Sharing out the kinetic energy in He₂H⁴⁺ as a bent triatomic

Nuclei 1–3, of charges 2, 1, 2, are fixed in the xy plane with R₁₂ = 0.8, R₂₃ = 0.8 and an angle of 120° at 2, which the x axis bisects. An electron in ℝ³, at distances r₁, r₂, r₃ from them, has H = −½Δ − 2/r₁ − 1/r₂ − 2/r₃ in atomic units. How well do fragments of fewer than 3 nuclei bound its ground energy E from below?

Bounds are rounded outwards (lower ones down, upper ones up). Gaps, and the percentages of them closed, come from the printed bounds.

The point group C₂v makes the sites within {1,3} equivalent. The distances are
site | to 1 | to 2 | to 3
1 | 0 | 0.8 | 1.39
2 | 0.8 | 0 | 0.8

If H is an average of Hamiltonians with charges on fewer sites, E is at least the average of their ground energies, since H's ground state is a trial state for each of these fragments. If each fragment's weight is shared among its images under C₂v, it's enough to match the total charges 4 on {1,3} and 1 on {2}. Single atoms do best with charge 5 each and the weights 4/5 and 1/5, which gives E ≥ −12.5. For more sites, a search with linear programs picks weights, and charges in steps of 0.5. Pairs are certified in spheroidal coordinates.

With nearest-neighbour pairs:
−½Δ − 4/r₁ − 1/r₂ (sites 0.8 apart) ≥ −9.266, weight 1
Its images average to H, so E ≥ −9.266.

With all pairs:
−½Δ − 2/r₁ − 2.5/r₂ (sites 0.8 apart) ≥ −5.925, weight 2/5
−½Δ − 2.5/r₁ − 2.5/r₃ (sites 1.39 apart) ≥ −5.317, weight 2/5
−½Δ − 3/r₁ − 3/r₃ ≥ −7.043, weight 1/5
The charges add up: (2/5)(2) + (2/5)(5) + (1/5)(6) = 4 on {1,3}; (2/5)(2.5) = 1 on {2}. So E ≥ −(2/5)(5.925) − (2/5)(5.317) − (1/5)(7.043) ≥ −5.906.

All 3 nuclei together, with 16 Sturmian shells each, give −5.2469 ≤ E ≤ −5.2426 in 2.1 s. Gaps are measured from −5.2426.
fragments | site sets tried | lower | gap/(−E) | previous gap closed | added time
atoms | 2 | −12.5 | 138% | – | –
nearest-neighbour pairs | 1 | −9.266 | 77% | 45% | 0.2 s
all pairs | 2 | −5.906 | 13% | 84% | 60 ms

By weight, the chosen pairs are 1.15 apart, against 0.997 over all 3 pairs. Searching again without one pair and its equivalents takes −5.906 to −9.266 for {1,3} and −6.196 for {1,2}. The pair bound lets each fragment choose its own state, with these uncertified moments:
state | ⟨−½Δ⟩ | ⟨1/r⟩ at 1,3 | ⟨1/r⟩ at 2
{1,2}, charges 2, 2.5 | 3.45 | 1.76 | 2.34
{1,3}, charges 2.5, 2.5 | 2.82 | 1.63 | –
{1,3}, charges 3, 3 | 3.93 | 1.83 | –
all 3 | 2.3 | 1.47 | 1.63
On average they pay 3.29 of kinetic energy for 9.20 of attraction, where the real state pays 2.3 for 7.5.

The nuclei repel by at least 7.886, so the −9.266 from nearest-neighbour pairs, unlike the atoms' bound, puts this geometry above −2, the energy of He⁺ and 2 distant bare nuclei.